Choosing moments to bound the energy of a seven-site cluster with 15 bonds in the Hubbard model

The seven sites have one orbital each, and the 15 bonds are 1–2–…–7, 1–4, 1–6, 1–7, 2–5, 2–7, 3–6, 3–7, 4–7 and 5–7. The Hamiltonian is H = −t Σ hᵢⱼ + U Σ nᵢ↑nᵢ↓, where hᵢⱼ = Σσ (c†ᵢσ cⱼσ + h.c.) hops along a bond. Here t = 1 and U = 4, so energies are in units of t.

E₀ is the lowest energy of this finite lattice model with six electrons. Which of 10 families of constraints raise a lower bound on it most?

Bounds are rounded outwards (lower ones down, upper ones up). Unless stated otherwise, gaps and percentages come from the printed numbers.

The one-electron levels are −4.372, 0 (four times), 1.372 and 3, so six free electrons leave an open shell, with four in the four orbitals at 0, at a total of −8.74. With the interaction, the best determinant found, which breaks spin symmetry with |n↑ − n↓| up to 0.76, gives E₀ ≤ −6.5173, and a Lanczos vector of spin 0 over 1225 determinants gives E₀ ≤ −6.7890. Their difference, 0.2717, serves as the correlation energy.

A ground state makes the matrix ⟨A†B⟩ positive semidefinite for A, B in any list of operators, and has ⟨A†(Σnᵢ − 6)⟩ = 0, so the least ⟨H⟩ under these conditions is a lower bound. The first list has 1, cᵢσ, nᵢ, nᵢ↑nᵢ↓, cᵢ↑cᵢ↓, the spins Sᵢ and their adjoints. Averaging over spin rotations and the 72 permutations of the sites that preserve H leaves 23 unknown moments, and the bound is −8.7446, which up to rounding is no better than dropping the interaction. No state has the optimal moments found. They make site 1 empty, single and double with probabilities p₀ = 0.080, p₁ = 0.920 and p₂ = 0.000, for which Cauchy–Schwarz limits √(⟨h₁₂⟩² + ⟨h₁₄⟩² + ⟨h₁₆⟩² + ⟨h₁₇⟩²) to √(8p₁)(√p₀ + √p₂) = 0.77, yet they have √(0.507² + 0.507² + 0.507² + 0.696²) = 1.12.

At site 1 the equations of motion are
  [c₁↑, H] = −c₂↑ − c₄↑ − c₆↑ − c₇↑ + 4n₁↓c₁↑,
  [n₁↓c₁↑, H] = 4n₁↓c₁↑ − (n₁↓c₂↑ − S⁻₁c₂↓ + c†₂↓c₁↑c₁↓) − (n₁↓c₄↑ − S⁻₁c₄↓ + c†₄↓c₁↑c₁↓) − (n₁↓c₆↑ − S⁻₁c₆↓ + c†₆↓c₁↑c₁↓) − (n₁↓c₇↑ − S⁻₁c₇↓ + c†₇↓c₁↑c₁↓).
They suggest some of these 10 candidates, each taken together with adjoints, spin-rotated images and i ↔ j:
- Hubbard operators: nᵢ↓cᵢ↑ on the 7 sites
- bond hops: c†ᵢσ cⱼσ′ on the 15 bonds
- spin-dressed electrons: Sᶻᵢcⱼ↑ + S⁻ᵢcⱼ↓ on the 15 bonds
- charge-dressed electrons: nᵢcⱼ↑ on the 15 bonds
- pair-dressed holes: c†ⱼ↓cᵢ↑cᵢ↓ on the 15 bonds
- exchange operators: Sᵢ·Sⱼ on the 15 bonds
- spin twists: Sᵢ×Sⱼ on the 15 bonds
- distant spin dressings: Sᶻᵢcₖ↑ + S⁻ᵢcₖ↓ on the 6 pairs i, k two bonds apart
- distant charge dressings: nᵢcₖ↑ on the 6 pairs i, k two bonds apart
- two-site density matrices: ρ ⪰ 0 on the 15 bonds

Each round tries every candidate left. The table gives the share of the remaining gap that it closes, and the best is kept. A row ends when its family is kept. We stop after six rounds. Figures for sets whose bounds aren't printed use unrounded values.

candidate | round 1 | round 2 | round 3 | round 4 | round 5 | round 6
Hubbard operators | 52%
bond hops | 23% | 9% | 9% | 0% | 0% | 7%
spin-dressed electrons | 0% | 82%
charge-dressed electrons | 5% | 13% | 16% | 31%
pair-dressed holes | 17% | 4% | 12% | 23% | 69%
exchange operators | 0% | 0% | 0.3% | 0.1% | 0% | 0%
spin twists | 0% | 0% | 14% | 0% | 0% | 0%
distant spin dressings | 0% | 78% | 66%
distant charge dressings | 0% | 31% | 4% | 9% | 15% | 31%
two-site density matrices | 15% | 7% | 4% | 2% | 1% | 0.4%

round | added | moments | largest block | seconds for the kept set | E₀ ≥ | gap/correlation energy
1 | Hubbard operators | 30 | 6 | 0.05 | −7.7284 | 346%
2 | spin-dressed electrons | 59 | 15 | 0.1 | −6.9561 | 62%
3 | distant spin dressings | 74 | 18 | 0.1 | −6.8455 | 21%
4 | charge-dressed electrons | 111 | 26 | 0.2 | −6.8281 | 14%
5 | pair-dressed holes | 155 | 35 | 0.4 | −6.8013 | 4.5%
6 | distant charge dressings | 168 | 36 | 0.4 | −6.7975 | 3.1%

The spin-dressed electrons work together with the Hubbard operators: they raise the bound by under 0.001 in round 1, but by 0.7723 in round 2. Once the spin-dressed electrons are in, the gain from distant spin dressings falls from 0.735 to 0.1106. Leaving one family out of the final set multiplies its gap by 21 (Hubbard operators), 11 (spin-dressed electrons), 11 (distant spin dressings), 4.4 (charge-dressed electrons), 3.9 (pair-dressed holes) and 1.45 (distant charge dressings).

Here are some uncertified moments of the optima found, beside the symmetry-averaged trial state's. Spin correlations are left out where the energy needn't fix them yet.

moment | round 1 | round 2 | round 6 | trial state
⟨n₁⟩ | 0.895 | 0.909 | 0.910 | 0.911
⟨n₇⟩ | 0.631 | 0.546 | 0.538 | 0.536
⟨n₁↑n₁↓⟩ | 0.024 | 0.043 | 0.051 | 0.052
⟨n₇↑n₇↓⟩ | 0.043 | 0.036 | 0.043 | 0.044
⟨h₁₂⟩ | 0.487 | 0.447 | 0.447 | 0.446
⟨h₁₇⟩ | 0.684 | 0.684 | 0.696 | 0.698
⟨S₁·S₂⟩ | – | −0.355 | −0.283 | −0.289
⟨S₁·S₇⟩ | – | −0.079 | −0.057 | −0.056

The mean occupations per one-electron orbital, each rounded on its own, are:

level | round 1 | round 2 | round 6 | trial state
−4.372 | 1.977 | 1.896 | 1.922 | 1.923
0.000 | 0.977 | 1.009 | 1.000 | 1.000
1.372 | 0.115 | 0.031 | 0.018 | 0.014
3.000 | 0.000 | 0.039 | 0.060 | 0.062

With the multipliers checked in interval arithmetic, the families kept give −6.7975 ≤ E₀ ≤ −6.7890. For other values of U, here is the bracket with the first list and Hubbard operators, and the share of it that one more family closes.

U | −8 | −2 | 1 | 2 | 8 | 16
E₀ ≤ | −27.827 | −12.967 | −8.134 | −7.614 | −5.711 | −4.663
E₀ ≥ | −28.855 | −13.497 | −8.434 | −8.163 | −7.103 | −6.319
bond hops | 0.3% | <0.1% | 4% | 5% | 10% | 4%
spin-dressed electrons | 8% | 5% | 89% | 88% | 73% | 65%
charge-dressed electrons | 35% | 24% | 7% | 9% | 16% | 16%
pair-dressed holes | 12% | 7% | 3% | 3% | 3% | 2%
exchange operators | 0% | 0% | 0% | 0% | 0% | 0%
spin twists | 0% | 0% | 0% | 0% | 0% | 0%
distant spin dressings | 19% | 37% | 85% | 81% | 76% | 72%
distant charge dressings | 14% | 28% | 33% | 32% | 33% | 35%
two-site density matrices | 3% | 0% | 0.2% | 2% | 14% | 16%